Raising a lower bound a few operators at a time: one C–O σ bond and one lone pair of hydroxyacetone with its C2–C4–O5–H11 dihedral at 0°

Hydroxyacetone (C₃H₆O₂, SMILES CC(=O)CO, with its heavy atoms numbered from the left), turned about its C4–O5 bond so that the dihedral C2–C4–O5–H11 is 0° (from 4°). Bond lengths in Å: C4–O5 1.40. We keep 4 electrons in 3 delocalized RHF/6-31G* orbitals, named by their main parts, and freeze the other 36. Filled in the mean field: 1 = σ(C4–O5) + sp(O5), 2 = σ(C4–O5) − sp(O5). Empty: 3 = σ*(C4–O5).

Let a_p and b_p remove an up and a down electron from orbital p, and E_pq = a_p†a_q + b_p†b_q. Then H = Σ h_pq E_pq + ½ Σ (pq|rs) (E_pq E_rs − δ_qr E_ps) is defined by these rounded integrals, with h_pq = h_qp and (pq|rs) = (qp|rs) = (rs|pq). Any others are set to zero. That can drop small repulsion integrals, apart from their mean field, which we add to h. With that and the rounding, this H is only a model of the active space. Energies are in millihartree.
h11 = −3123, h22 = −2538, h33 = −1663, h12 = 52, h13 = 371, h23 = 166
(11|11) = 818, (11|22) = 666, (11|33) = 665, (22|22) = 721, (22|33) = 567, (33|33) = 672
(12|12) = 119, (13|13) = 128, (23|23) = 88
(11|12) = 10, (11|13) = −145, (11|23) = −27, (22|12) = −62, (22|13) = −92, (22|23) = −84, (33|12) = 72, (33|13) = −46, (33|23) = 21
(12|13) = 27, (12|23) = 42, (13|23) = 69

E₀ is the lowest energy of this finite-basis H for 4 electrons with total spin 0. ⟨H⟩ is linear in the moments γ_pq = ⟨E_pq⟩ and Γ(pq|rs) = ⟨E_pq E_rs⟩ − δ_qr γ_ps, the spin-free one- and two-electron reduced density matrices (RDMs). As H is real, we can take the state to be real, with γ_pq = γ_qp and Γ(pq|rs) = Γ(rs|pq) = Γ(qp|sr). Minimizing ⟨H⟩ over all values of the moments that meet a chosen set of necessary conditions is a semidefinite program, and gives a lower bound (the variational 2-RDM method, or bootstrap).

Our operators are the excitations E_pq, the triplet excitations M_pq = √6 b_p†a_q, the singlet pairs S_pq = b_q a_p + b_p a_q, the triplet pairs T_pq = √6 a_q a_p, the hole pairs S† and T†, and c_p = √2 a_p and c†. The square roots only clear fractions. Averaging a state over all directions of its spin leaves γ and Γ unchanged, so we always do so, for trial states too. Then γ and Γ determine the averages of our operators' products. Normal ordering gives
⟨E_pq†E_rs⟩ = δ_pr γ_qs + Γ(qp|rs)
⟨M_pq†M_rs⟩ = 3δ_pr γ_qs − Γ(qp|rs) − 2Γ(qs|rp)
⟨S_pq†S_rs⟩ = Γ(pr|qs) + Γ(ps|qr)
For holes, add 2δ_pq w_rs + 2δ_rs w_pq − δ_ps w_rq − δ_rq w_ps to each Γ(pq|rs), where w = δ − γ.

The N-representability conditions that we impose are:
- Sum rules, two for the number of electrons and one for the total spin: R = Σ γ_pp − 4, R_pq = Σ_r Γ(pq|rr) − 3γ_pq and V_pq = Σ_r Γ(pr|rq) are zero.
- Box bounds: 0 ≤ γ_pp ≤ 2, 0 ≤ Γ(pp|qq) ≤ 4, and any other γ is within ±1 and Γ within ±2.
- ⟨A†A⟩ ≥ 0 for each single operator A above.
- The square O†O has ⟨O†O⟩ ≥ 0 for every real combination O of the operators in a chosen basis, so that their moment matrix ⟨A†B⟩ is positive semidefinite. It has a block for each type of operator, and the constant 1 counts as type E. Complete blocks give the P (S, T), Q (S†, T†) and G (E, M) conditions. With only two holes, Q alone would already be exact.

This H is small enough to diagonalize, so we do that first. To make a trial state, we take the main kets of the exact lowest state, and optimize and round their amplitudes. This trial state, which we don't normalize, gives an upper bound. In its kets, pq creates the singlet pair a_p†b_q† + a_q†b_p†, and pp creates a_p†b_p†.
ψ = 100|11 22⟩ − 5|11 33⟩ − 5|22 33⟩ + 4|12 33⟩
Its energy is U ≈ −7373.587, and its correlation energy, counted from its first ket, is 16.6. The orbitals hold 1.99, 1.99 and 0.02 electrons. By the gap we mean U minus the lower bound, and by a gain or loss a rise or fall of the lower bound. We also solve with complete blocks beforehand, and use that bound and E₀ to judge our progress and decide when to stop.

We start with an empty basis. The bound is then −10447.

At each step we look for single operators or small groups that would rule out the current minimizer, and shortlist them, mainly by cheap estimates that use ψ. We try each candidate by solving again, and keep the one that raises the bound most per operator. Those that we show or work through are picked afterwards: the winner, and a sample that favours large gains and violations. Choices are made before rounding, and ties or very near ties are broken arbitrarily. Gains, losses and computed bounds follow from the rounded gaps, so a very small gain or loss shows as zero. Moments, matrix entries, weights and other diagnostics are each rounded from unrounded values, so they can disagree in the last digits, or show as zero when small. Numbers are computed in floating point unless they are called proved. Proved bounds are rounded outwards, and the windows between them come from the printed numbers, as do percentages. By the minimizer we mean the optimal moments, taken near their analytic centre if they aren't unique.

The dual solution is a certificate: it writes ⟨H⟩ as the bound plus nonnegative terms, such as weighted squares. A term's slack is its value in ψ, so the slacks add up to the gap and show where the bound, or ψ, falls short. In a tight certificate, an operator's square can therefore have a large weight only if the operator nearly annihilates ψ. A certificate's split into squares isn't unique, so squares that we quote in different places can come from different splits.

Step 1. The gap is 3073. We try 22 candidates, and show 9.
Terms with most slack, taking at most one from each block: 179(2 + Γ(12|33)) has 354; 144(2 − Γ(12|22)) has 289.
(a) The minimizer has Γ(13|32) = −2 (0.01 in ψ; coefficient 138 in ⟨H⟩, counting every term with this moment), Γ(12|33) = −2 (−0.02 in ψ; coefficient 144 in ⟨H⟩), γ11 = 2, γ33 = 0, Γ(11|22) = 4, Γ(12|21) = −2 and Γ(33|33) = 0. For O = M21 − M33,
⟨O†O⟩ = [3γ11 − 2Γ(11|22) − Γ(12|21)] + [3γ33 − 3Γ(33|33)] + 2[Γ(12|33) + 2Γ(13|32)] = 0.00 + 0.00 − 12.00 = −12.00, against less than 0.1 in ψ.
Adding M21 and M33 would constrain Γ(12|33) and Γ(13|32), whose box-bound terms have slack 354 + 167 = 521. They gain 394.
(b) The minimizer has Γ(13|33) = −2 (0.00 in ψ; coefficient −92 in ⟨H⟩) and Γ(23|33) = −2 (0.00 in ψ; coefficient 42 in ⟨H⟩). For A = S33, B = S13, C = S23 and D = S12,
⟨A†A⟩ = 2Γ(33|33) = 0
⟨A†B⟩ = 2Γ(13|33) = −4, ⟨B†B⟩ = Γ(11|33) + Γ(13|31) = 0
⟨A†C⟩ = 2Γ(23|33) = −4, ⟨B†C⟩ = Γ(12|33) + Γ(13|32) = −4, ⟨C†C⟩ = Γ(22|33) + Γ(23|32) = 0
⟨A†D⟩ = 2Γ(13|23) = −4, ⟨B†D⟩ = Γ(11|23) + Γ(12|31) = −2, ⟨C†D⟩ = Γ(12|23) + Γ(13|22) = −2, ⟨D†D⟩ = Γ(11|22) + Γ(12|21) = 2
So O = A + 0.9B + 0.9C + 0.6D has ⟨O†O⟩ = −29, against 0.6 in ψ.
Adding S12, S13, S23 and S33 would constrain Γ(12|33), Γ(13|23), Γ(23|33), Γ(13|32) and 3 more, whose box-bound terms have slack 354 + 265 + 197 + 167 + 383 = 1366. They gain 1653.
Gains from other candidates: E12, E23, E31 and E33 → 1221; M11 and M13 → 506; M11, M13, M22 and M23 → 1578; M13, M22 and M23 → 1100; M13 and M23 → 524; M22 and M23 → 449; S12† and S22† → 288.
We keep S12, S13, S23 and S33.

In tables, O combines the new operators, and perhaps some already in the basis, so that its square has a negative average at the minimizer.

Step 2. The gap is 1420. We try 22 candidates, and show 10.
The off-diagonal moments that lower the minimizer's energy most, relative to ψ, are Γ(11|13) = 1.62 (0.00 in ψ; coefficient −290 in ⟨H⟩), Γ(22|23) = 1.59 (0.00 in ψ; coefficient −168 in ⟨H⟩) and Γ(13|22) = 1.38 (0.00 in ψ; coefficient −184 in ⟨H⟩).
The minimizer has Γ(12|32) = −2 (0.00 in ψ; coefficient 84 in ⟨H⟩), Γ(23|23) = −2 (−0.10 in ψ; coefficient 88 in ⟨H⟩), Γ(11|33) = 0.04, Γ(13|31) = −0.02, Γ(13|33) = 0.01, Γ(22|22) = 1.96 and Γ(33|33) = 0.01. For O = S13 + S22 + S33,
⟨O†O⟩ = [Γ(11|33) + Γ(13|31)] + 2Γ(22|22) + 2Γ(33|33) + 4Γ(12|32) + 4Γ(13|33) + 4Γ(23|23) = 0.02 + 3.92 + 0.02 − 8.00 + 0.04 − 8.00 = −12.00, against 3.6 in ψ.
Adding S22 would constrain Γ(12|32), Γ(23|23) and Γ(12|22), whose box-bound terms have slack 168 + 167 + 98 = 433. It gains 436.
Other candidates:
add | O | ⟨O†O⟩ | in ψ | gain
E12, E21 | E12 + E21 | −4.0 | 0.03 | 237
M11, M12 | M11 − M12 | −12 | <0.1 | 217
M11, M12, M22 | M12 − 0.7 M11 + 0.7 M22 | −17 | 0.1 | 290
M12, M21 | M12 − M21 | −12 | 0.1 | 238
M13, M21 | M13 − M21 | −12 | <0.1 | 108
M21, M22 | M21 + M22 | −12 | <0.1 | 282
S11 | S11 + S23 + S33 | −12 | 3.6 | 522
S11†, S12† | S11† + S12† | −8.0 | 0.03 | 217
S11†, S22†, S33† | S11† + S22† + 0.7 S33† | −17 | 1.4 | 645
We keep S11, which takes a singlet pair from σ(C4–O5) + sp(O5).

Step 3. The gap is 898. We try 22 candidates, and show 9.
Terms with most slack: 119(2 + Γ(12|12)) has 239; 84(2 + Γ(12|32)) has 168; 88(2 + Γ(23|23)) has 167.
(a) The minimizer has Γ(12|32) = −2 (0.00 in ψ; coefficient 84 in ⟨H⟩), Γ(23|23) = −2 (−0.10 in ψ; coefficient 88 in ⟨H⟩), Γ(11|33) = 0.04, Γ(13|31) = −0.02, Γ(13|33) = −0.01, Γ(22|22) = 1.97 and Γ(33|33) = 0.02. For O = S13 + S22 + S33,
⟨O†O⟩ = [Γ(11|33) + Γ(13|31)] + 2Γ(22|22) + 2Γ(33|33) + 4Γ(12|32) + 4Γ(13|33) + 4Γ(23|23) = 0.02 + 3.94 + 0.04 − 8.00 − 0.04 − 8.00 = −12.04, against 3.6 in ψ.
Adding S22 would constrain Γ(12|12), Γ(12|32), Γ(23|23) and Γ(12|22), whose box-bound terms have slack 239 + 168 + 167 + 98 = 672. It gains 445.
(b) The minimizer has Γ(12|22) = 2 (0.00 in ψ; coefficient −124 in ⟨H⟩), γ22 = 1.98, Γ(11|22) = 3.96 and Γ(12|21) = −1.98. For O = M12 + M22,
⟨O†O⟩ = [3γ22 − 2Γ(11|22) − Γ(12|21)] + [3γ22 − 3Γ(22|22)] − 6Γ(12|22) = 0.00 + 0.03 − 12.00 = −11.97, against less than 0.1 in ψ.
Adding M12 and M22 would constrain Γ(12|22), whose box-bound term has slack 98. They gain 97.
Gains from other candidates: E12 and E21 → 238; E12, E21 and E22 → 326; M11, M12 and M22 → 206; M12 and M21 → 238; S11†, S13† and S22† → 412; S11† and S22† → 238; S13† and S22† → 168.
We keep S22, which takes a singlet pair from σ(C4–O5) − sp(O5).

Step 4. The gap is 453. We try 22 candidates, and show 11.
Terms with most slack: the square of S11 + 0.94 S22 + 0.53 S33 + 0.17 S12 + … with weight 39 has 280.
(a) The minimizer has Γ(12|12) = −1.97 (0.00 in ψ; coefficient 119 in ⟨H⟩), γ11 = 2.00, γ22 = 1.97, Γ(11|11) = 2.00 and Γ(22|22) = 1.95. For O = S11† + S22†,
⟨O†O⟩ = [4 − 4γ11 + 2Γ(11|11)] + [4 − 4γ22 + 2Γ(22|22)] + 4Γ(12|12) = 0.00 + 0.02 − 7.88 = −7.86, against 0.04 in ψ.
Adding S11† and S22† gains 274.
(b) The minimizer has Γ(12|21) = −1.97. For O = E12 + E21,
⟨O†O⟩ = [γ22 + Γ(12|21)] + [γ11 + Γ(12|21)] + 2Γ(12|12) = 0.00 + 0.03 − 3.94 = −3.91, against 0.03 in ψ.
Adding E12 and E21 gains 273.
(c) The minimizer has Γ(12|32) = −0.18 (0.00 in ψ; coefficient 84 in ⟨H⟩), γ33 = 0.03, Γ(11|22) = 3.93, Γ(22|33) = 0.02 and Γ(23|32) = 0.01. For O = M12 − M23,
⟨O†O⟩ = [3γ22 − 2Γ(11|22) − Γ(12|21)] + [3γ33 − 2Γ(22|33) − Γ(23|32)] + 6Γ(12|32) = 0.02 + 0.04 − 1.08 = −1.02, against 0.04 in ψ.
Adding M12 and M23 gains 26.
Gains from other candidates: E12, E21 and E22 → 288; E12 and E23 → 25; E21 and E22 → 64; M11 and M21 → 167; M12 and M21 → 274; S12† and S13† → 19; S12† and S22† → 183; S13† and S22† → 26.
We keep S11† and S22†. Since S11† puts an electron into the nearly full σ(C4–O5) + sp(O5), it nearly annihilates ψ, and its square averages to only 0.010 there. The new certificate has S11† in the square of S11† + 0.13 S22†, with weight 284.

Step 5. The gap is 178.8. We try 22 candidates, and show 9.
Terms with most slack: the square of S12 + 0.72 S23 + 0.6 S11 − 0.42 S22 + … with weight 38 has 152.
(a) The minimizer has Γ(12|22) = 0.81 (0.00 in ψ; coefficient −124 in ⟨H⟩), γ11 = 2.00, γ12 = −0.22, γ22 = 1.95, Γ(11|22) = 3.89, Γ(12|21) = −1.94 and Γ(22|22) = 1.94. For O = M21 + M22,
⟨O†O⟩ = [3γ11 − 2Γ(11|22) − Γ(12|21)] + [3γ22 − 3Γ(22|22)] + 2[3γ12 − 3Γ(12|22)] = 0.16 + 0.03 − 6.18 = −5.99, against less than 0.01 in ψ.
Adding M21 and M22 gains 113.5.
(b) For O = S12† − S22†,
⟨O†O⟩ = [2 − γ11 − γ22 + Γ(11|22) + Γ(12|21)] + [4 − 4γ22 + 2Γ(22|22)] − 2[2Γ(12|22) − 2γ12] = 0.00 + 0.08 − 4.12 = −4.04, against less than 0.01 in ψ.
Adding S12† gains 136.5.
Gains from other candidates: E11, E12 and E22 → 128.4; E12 and E23 → 9.2; M11 and M12 → 83.6; M11, M12 and M21 → 134.2; M11 and M21 → 56.7; M12 and M23 → 9.2; S23† → 18.3.
We keep S12†, which puts a singlet pair into σ(C4–O5) + sp(O5) and σ(C4–O5) − sp(O5). Since S12† puts an electron into the nearly full σ(C4–O5) + sp(O5), it nearly annihilates ψ, and its square averages to only 0.0063 there. The new certificate has S12† in the square of S12† − 0.12 S22† + 0.04 S11†, with weight 216, and its cross terms with S12† supply −105 of the coefficient −124 of Γ(12|22) in ⟨H⟩.

Step 6. The gap is 42.3. We try 22 candidates, and show 7.
add | O | ⟨O†O⟩ | in ψ | gain
E12, E23, E32 | E12 + 0.8 E23 + 0.1 E32 | −0.26 | 0.020 | 10.5
M11, M23 | M11 − 0.8 M23 | −0.39 | 0.025 | 7.2
M12, M13, M23 | M12 − 0.8 M23 − 0.5 M13 | −1.1 | 0.06 | 14.7
M12, M23 | M12 − 0.9 M23 | −0.84 | 0.035 | 8.0
M13, M31 | M13 − 0.1 M31 | −0.076 | 0.024 | 4.6
S13† | S13† + 0.9 S22† | −0.57 | 0.008 | 35.5
S23† | S11† + 0.9 S23† | −0.38 | 0.010 | 23.2
We keep S13†, which puts a singlet pair into σ(C4–O5) + sp(O5) and σ*(C4–O5).

Step 7. The gap is 6.84. We try 13 candidates, and show 8.
Terms with most slack: the square of S23 + 0.68 S33 + 0.22 S13 + 0.08 S11 + … with weight 260 has 4.0; the square of S11† + 0.62 S12† + 0.32 S22† + 0.04 S13† with weight 58 has 1.9.
(a) The minimizer has Γ(33|33) = 0.027 (0.016 in ψ). For A = M33 and B = M13,
⟨A†A⟩ = 3γ33 − 3Γ(33|33) = 0.0011
⟨A†B⟩ = −3Γ(13|33) = 0.0118, ⟨B†B⟩ = 3γ33 − 2Γ(11|33) − Γ(13|31) = 0.022
So O = A − 0.4B has ⟨O†O⟩ = −0.0048, against 0.0039 in ψ.
Adding M13 and M33 gains 0.13.
(b) The minimizer has Γ(12|12) = −0.009 (0.005 in ψ; coefficient 119 in ⟨H⟩) and Γ(13|13) = −0.15 (−0.10 in ψ; coefficient 128 in ⟨H⟩). For A = S11†, B = S22† and C = S33†,
⟨A†A⟩ = 4 − 4γ11 + 2Γ(11|11) = 0.010
⟨A†B⟩ = 2Γ(12|12) = −0.019, ⟨B†B⟩ = 4 − 4γ22 + 2Γ(22|22) = 0.04
⟨A†C⟩ = 2Γ(13|13) = −0.31, ⟨B†C⟩ = 2Γ(23|23) = −0.23, ⟨C†C⟩ = 4 − 4γ33 + 2Γ(33|33) = 3.94
So O = A + 0.6B + 0.1C has ⟨O†O⟩ = −0.049, against 0.0016 in ψ.
Adding S33† gains 3.57.
(c) The minimizer has Γ(12|13) = −0.071 (0.00 in ψ; coefficient 54 in ⟨H⟩), γ11 = 1.992, γ22 = 1.98, γ33 = 0.03, Γ(11|11) = 1.99, Γ(22|33) = 0.02 and Γ(23|32) = −0.01. For O = S11† + S23†,
⟨O†O⟩ = [4 − 4γ11 + 2Γ(11|11)] + [2 − γ22 − γ33 + Γ(22|33) + Γ(23|32)] + 4Γ(12|13) = 0.01 + 0.00 − 0.28 = −0.27, against 0.010 in ψ.
Adding S23† gains 2.25.
Gains from other candidates: E13 and E21 → 1.27; E13 and E31 → 0.13; M13 and M21 → 1.32; M13, M21 and M31 → 3.00; M13 and M31 → 0.20.
We keep S33†, which puts a singlet pair into σ*(C4–O5). To see why S11† and S33† go together, note that S11†|22 33⟩ = S33†|11 22⟩. These kets have amplitudes −5 and 100 in ψ, so they cancel in S11† + 0.05 S33†. Its square averages to 0 in ψ, against 0.010 for S11† alone. The new certificate has S33† in the square of S11† + 0.58 S12† + 0.55 S13† + 0.1 S33† + …, with weight 75, and its cross terms with S33† supply 29 of the coefficient 128 of Γ(13|13) in ⟨H⟩.

Step 8. The gap is 3.27. We try 15 candidates, and show 8.
Slack in each block or other part of the certificate, leaving out any that rounds to zero: S 3.14, S† 0.13.
(a) The minimizer has Γ(12|13) = −0.091 (0.00 in ψ; coefficient 54 in ⟨H⟩), γ11 = 1.99, γ33 = 0.02, Γ(11|22) = 3.97, Γ(11|33) = 0.02, Γ(12|21) = −1.98 and Γ(13|31) = −0.01. For O = M13 − M21,
⟨O†O⟩ = [3γ33 − 2Γ(11|33) − Γ(13|31)] + [3γ11 − 2Γ(11|22) − Γ(12|21)] + 6Γ(12|13) = 0.03 + 0.01 − 0.55 = −0.51, against 0.039 in ψ.
Adding M13 and M21 gains 2.50.
(b) The minimizer has γ11 = 1.990, γ22 = 1.99, Γ(11|11) = 1.99, Γ(22|33) = 0.02 and Γ(23|32) = −0.01. For O = S11† + S23†,
⟨O†O⟩ = [4 − 4γ11 + 2Γ(11|11)] + [2 − γ22 − γ33 + Γ(22|33) + Γ(23|32)] + 4Γ(12|13) = 0.02 + 0.00 − 0.36 = −0.34, against 0.010 in ψ.
Adding S23† gains 3.16.
Gains from other candidates: E13 and E21 → 2.39; E13 and E23 → 0.42; M11 and M21 → 0.49; M12 and M33 → 0.22; M21 and M33 → 0.24; T13 and T23 → 0.32.
We keep S23†, which puts a singlet pair into σ(C4–O5) − sp(O5) and σ*(C4–O5).

With 12 operators added, the bound is −7373.695 and the gap is 0.108. We stop here, because little is left to gain in this way.

Completing every block, which gives all of P, Q and G, would leave a gap of 0.108. Adding the T1 and T2 conditions as well, ⟨O†O + OO†⟩ ≥ 0 for every cubic O, would leave 0.108.

To see which of the first 7 choices still matter, we take each out of the final basis in turn:
operators | gain when added | loss if removed now
S12, S13, S23, S33 | 1653 | 0.000
S11 | 522 | 0.000
S22 | 445 | 0.000
S11†, S22† | 274 | 426
S12† | 136.5 | 142.6
S13† | 35.5 | 6.78
S33† | 3.57 | 4.48

For a proof in whole numbers, we take the conditions that we chose, and leave out operators or split blocks wherever that loses little. We then search for whole numbers near their sum-of-squares certificate for 40⟨H⟩, by lattice reduction and simulated annealing, having found nothing good enough for 10⟨H⟩ or 20⟨H⟩. Each Gram matrix Z below is given by its lower triangle. It is positive semidefinite, since in Gaussian elimination every pivot is positive, and so Σ Z_AB ⟨A†B⟩ ≥ 0.

S12†: 41829
S13†: −440 25689
S11†: −1300 −1980 24562
S22†: −2740 840 1190 16957
S23†: −80 1320 540 −2120 16294
S33†: 1380 0 1280 880 −20 167
Pivots: 41829, 25684, 24367, 16696, 15920, 0.03

Sum rules: 9860 R − 10332 R11 + 3120 R12 − 7200 R13 − 4857 R22 − 1280 R23 + 11243 R33 − 22432 V11 + 2880 V12 + 3520 V13 − 14637 V22 + 3040 V23 + 1863 V33
Subtract the averages of all these from 40⟨H⟩. For example, these coefficients of 40⟨H⟩ split as follows:
γ12: 4160 = 13520 (S†) − 9360 (sum rules)
Γ(12|21): 4760 = 41829 (S†) − 37069 (sum rules)
Γ(12|33): 5760 = 2640 (S†) + 3120 (sum rules)
Γ(13|13): 5120 = 5120 (S†)
Γ(13|23): 5520 = 5520 (S†)
Γ(13|31): 5120 = 25689 (S†) − 20569 (sum rules)
Γ(13|32): 5520 = 2640 (S†) + 2880 (sum rules)
Γ(23|23): 3520 = 3520 (S†)
The remainder is −294928 − 10γ11, which by the box bounds is at least −294948.
So E₀ ≥ −294948/40. The computed bound was −7373.695, so this shorter proof gives up 0.005.

With the trial state, we have proved −7373.700 ≤ E₀ ≤ −7373.587, a window of 0.113, or 0.68% of ψ's correlation energy. Our earlier diagonalization gave E₀ ≈ −7373.695, so the lower bound is off by 0.005 and the upper by 0.108.